Ground-state positivity for five Pauli strings on two qubits

Each site has a spin ½ with Pauli matrices X, Y, Z, and a string is a product of these. Without a trial state, bound ⟨O⟩ from below in every ground state, for
  (a) H = X₁Z₂ − Z₁Z₂ + X₁Y₂ + Z₁Y₂ − Y₁Y₂
    O = Z₁Z₂
  (b) H = −3X₁Z₂ − 2Z₁Z₂ + 4X₁Y₂ + 2Z₁Y₂ − 3Y₁Y₂
    O = Z₁Z₂
  (c) H = 4X₁Z₂ + 3Z₁Z₂ + 3X₁Y₂ − Z₁Y₂ + 3Y₁Y₂
    O = −Y₁Y₂
  (d) H = −X₁Z₂ + Z₁Z₂ − 4X₁Y₂ + Z₁Y₂ − Y₁Y₂
    O = Y₁Y₂

Lower bounds are rounded down. Percentages come from the rounded numbers as printed.

(a) No operator A can lower a ground state's energy E₀, so ⟨A†[H, A]⟩ = ⟨A†(H − E₀)A⟩ ≥ 0. Write Re for the Hermitian part. A commutator with H has mean 0 in any eigenstate. Take
  A₁ = 6Y₂ − 7iZ₁X₂ + 3iX₁X₂ − 2X₁ + Z₁
    [H, A₁] = −12iX₁X₂ − 6iY₁Y₂ − 20Y₂ − 8Z₂ + 2iY₁Z₂ + 12iZ₁X₂ − 4iZ₁Y₂ − 2iX₁Y₂
    Re(A₁†[H, A₁]) = −240 − 72X₁Z₂ − 24Y₁X₂ + 226Z₁Z₂ + 72X₁Y₂ − 82Z₁Y₂ + 10Y₁Y₂ − 26Y₁Z₂
  i[H, Y₁]/2 = −Z₁Z₂ − X₁Z₂ − Z₁Y₂ + X₁Y₂, whose mean is 0
  i[H, X₂]/2 = −X₁Y₂ + Z₁Y₂ + X₁Z₂ + Z₁Z₂ − Y₁Z₂, whose mean is 0
Let W = Re(A₁†[H, A₁]) − 98(i[H, Y₁]/2) − 26(i[H, X₂]/2), and compare it with O term by term:
operator | coefficient in W | in 298·O
Z₁Z₂ | 226 − 98·(−1) − 26 = 298 | 298
X₁Z₂ | −72 − 98·(−1) − 26 = 0 | 0
Y₁X₂ | −24 | 0
X₁Y₂ | 72 − 98 − 26·(−1) = 0 | 0
Z₁Y₂ | −82 − 98·(−1) − 26 = −10 | 0
Y₁Y₂ | 10 | 0
Y₁Z₂ | −26 − 26·(−1) = 0 | 0
1 | −240 | 0
So 298·O = W + 240 + 24Y₁X₂ + 10Z₁Y₂ − 10Y₁Y₂. As ⟨W⟩ ≥ 0 and no string's mean exceeds 1 in size, ⟨O⟩ ≥ (240 − 24 − 10 − 10)/298 = 98/149 ≥ 0.6577.

Numerically (uncertified) the mean is 0.707, of which the bound proves 93%.

(b) Take
  A₁ = Y₂ − 5iZ₁X₂ + 2iX₁X₂
    [H, A₁] = 6iX₁X₂ − 8Y₂ + 4iZ₁X₂ − 4Z₂
    Re(A₁†[H, A₁]) = −16 − 10X₁Z₂ + 44Z₁Z₂ + 8X₁Y₂ − 20Z₁Y₂
  i[H, Y₁]/2 = 3Z₁Z₂ − 2X₁Z₂ − 4Z₁Y₂ + 2X₁Y₂, whose mean is 0
Let W = 5Re(A₁†[H, A₁]) − 25(i[H, Y₁]/2):
operator | in W | in 145·O
Z₁Z₂ | 5·44 − 25·3 = 145 | 145
X₁Z₂ | 5·(−10) − 25·(−2) = 0 | 0
X₁Y₂ | 5·8 − 25·2 = −10 | 0
Z₁Y₂ | 5·(−20) − 25·(−4) = 0 | 0
1 | 5·(−16) = −80 | 0
So 145·O = W + 80 + 10X₁Y₂. Thus ⟨O⟩ ≥ (80 − 10)/145 = 14/29 ≥ 0.4827.

Numerically the mean is 0.545, of which the bound proves 89%.

(c) Take
  A₁ = 2X₁Y₂ + 2Y₁Z₂ − iZ₂ − Y₁Y₂ − iY₂
    [H, A₁] = −4iX₂ − 2iZ₁ − 14iX₁ − 8Z₁X₂ + 6Y₁X₂ − 4iY₁ − 2X₁X₂
    Re(A₁†[H, A₁]) = 16X₁Z₂ + 2Y₁Y₂ + 30Y₁Z₂ − 24Z₁Z₂ + 30X₁Y₂ + 28Z₁Y₂
  A₂ = Z₂ − iX₁X₂ + iZ₁X₂
    [H, A₂] = 2Y₂ + 6iX₁X₂ − 8Z₂ − 2iZ₁X₂ + 6iY₁X₂
    Re(A₂†[H, A₂]) = −16 − 2X₁Z₂ + 2Z₁Z₂ − 14X₁Y₂ + 10Z₁Y₂ − 6Y₁Y₂
  i[H, Z₁]/2 = 4Y₁Z₂ + 3Y₁Y₂ − 3X₁Y₂, whose mean is 0
  i[H, X₁]/2 = −3Y₁Z₂ + Y₁Y₂ + 3Z₁Y₂, whose mean is 0
Let W = 4Re(A₁†[H, A₁]) + 45Re(A₂†[H, A₂]) − 170(i[H, Z₁]/2) − 187(i[H, X₁]/2):
operator | in W | in 959·O
Y₁Y₂ | 4·2 + 45·(−6) − 170·3 − 187 = −959 | −959
X₁Z₂ | 4·16 + 45·(−2) = −26 | 0
Y₁Z₂ | 4·30 − 170·4 − 187·(−3) = 1 | 0
Z₁Z₂ | 4·(−24) + 45·2 = −6 | 0
X₁Y₂ | 4·30 + 45·(−14) − 170·(−3) = 0 | 0
Z₁Y₂ | 4·28 + 45·10 − 187·3 = 1 | 0
1 | 45·(−16) = −720 | 0
So 959·O = W + 720 + 26X₁Z₂ − Y₁Z₂ + 6Z₁Z₂ − Z₁Y₂. Thus ⟨O⟩ ≥ (720 − 26 − 1 − 6 − 1)/959 = 98/137 ≥ 0.7153.

Numerically the mean is 0.741, of which the bound proves 97%.

(d) Take
  A₁ = Z₁Y₂ − iZ₂ − 6Y₁Z₂ − 4iY₂ + 2Y₁Y₂
    [H, A₁] = 6iX₁ − 4iZ₁ − 6Z₁X₂ + 10iX₂ + 8iY₁ − 2Y₁X₂
    Re(A₁†[H, A₁]) = −46Z₁Z₂ + 24Y₁Y₂ − 44X₁Y₂ + 34Z₁Y₂ − 40X₁Z₂ + 4Y₁Z₂
  A₂ = 2Z₂ − 9iY₁X₂ + 5iX₁X₂ + 3iZ₁X₂
    [H, A₂] = 4Y₂ − 16iX₁X₂ − 16Z₂ + 4iZ₁X₂ − 4iY₁X₂
    Re(A₂†[H, A₂]) = −64 + 20X₁Z₂ + 12Z₁Z₂ + 112X₁Y₂ + 40Z₁Y₂ − 136Y₁Y₂ − 36Y₁Z₂
  i[H, Z₁]/2 = −Y₁Z₂ − 4Y₁Y₂ + X₁Y₂, whose mean is 0
  i[H, X₁]/2 = −Y₁Z₂ − Y₁Y₂ − Z₁Y₂, whose mean is 0
Let W = Re(A₁†[H, A₁]) + 2Re(A₂†[H, A₂]) − 180(i[H, Z₁]/2) + 112(i[H, X₁]/2):
operator | in W | in 360·O
Y₁Y₂ | 24 + 2·(−136) − 180·(−4) + 112·(−1) = 360 | 360
Z₁Z₂ | −46 + 2·12 = −22 | 0
X₁Y₂ | −44 + 2·112 − 180 = 0 | 0
Z₁Y₂ | 34 + 2·40 + 112·(−1) = 2 | 0
X₁Z₂ | −40 + 2·20 = 0 | 0
Y₁Z₂ | 4 + 2·(−36) − 180·(−1) + 112·(−1) = 0 | 0
1 | 2·(−64) = −128 | 0
So 360·O = W + 128 + 22Z₁Z₂ − 2Z₁Y₂. Thus ⟨O⟩ ≥ (128 − 22 − 2)/360 = 13/45 ≥ 0.2888.

Numerically the mean is 0.311, of which the bound proves 93%.